Young-diagram inequalities for the SU(5) double comb

For each n ∈ ℤ, the sites aₙ, bₙ and cₙ have five states (colours), P swaps two sites, and

H = Σₙ [−2 P(bₙ, bₙ₊₁) + P(aₙ, bₙ) + P(bₙ, cₙ)].

Bound the ground-state energy per cell, e, in exact rationals.

Bounds and percentage ranges are rounded outwards (lower ends down, upper ends up), but a fraction's decimal after ≈ is rounded to the nearest. The gap and percentages come from the printed bounds.

Averaged over n, let x = ⟨P(bₙ, bₙ₊₁)⟩ and y = ⟨P(aₙ, bₙ) + P(bₙ, cₙ)⟩/2, so that e = −2x + 2y. A block here is two groups of sites, with one coupling inside each and one between them. The sum P(A) of all swaps in a group equals Σ(column − row) over the boxes of its Young diagram, which has at most five rows and is written by row lengths. The swaps across are P(A; B) = P(A ∪ B) − P(A) − P(B), and α⊗β → γ gives the diagrams of A, B and A ∪ B. A block's lowest level, averaged over its images under the lattice's symmetries, is a linear inequality on the means, and a linear program combines these.

Single bonds give x ≤ 1 and y ≥ −1, so e ≥ −2 − 2 = −4. Such blocks of three, four, five or six gain nothing in x and y alone.

All two-group blocks of up to six among seven consecutive sites (ordered a₁, b₁, c₁, a₂, …), with 10 unknowns, stay at −4.

From above, take products of antisymmetrized blocks. A swap is −1 inside one, and between blocks its mean is the chance of equal colours. Periods of 1, 2, 3 and 4 cells were searched.
- Single sites, repeated every cell: give colour 1 to a₁, c₁ and colour 2 to b₁. Then x = 1 and y = 0, so e ≤ −2.
- Pairs: nothing lower was found.
- Up to five sites, repeated every cell: antisymmetrize a₁b₁c₁ in colours {1, 2, 3}. Then x = 1/3 and y = −1, so e ≤ −8/3 ≈ −2.6667.

Numerically, weighted clusters of 7 sites certify e ≥ −3.206 (0.8 s for the best cluster tried), and a matrix-product state of bond dimension 32 certifies e ≤ −3.114 (9 s). The gap between the rational bounds −4 and −8/3 is 1.33, about 43% of |e| ≈ 3.114. By the numerical bounds, the rational lower bound's own error is 59 to 67% of that gap.

The matrix-product state has x = 0.717 and y = −0.840 (uncertified). Its excess over −4 is the sum of each inequality's slack times its multiplier:

inequality | slack | multiplier | product
x ≤ 1 | 0.283 | 2 | 0.566
y ≥ −1 | 0.160 | 2 | 0.320

These products, from the rounded means, add up to 0.886.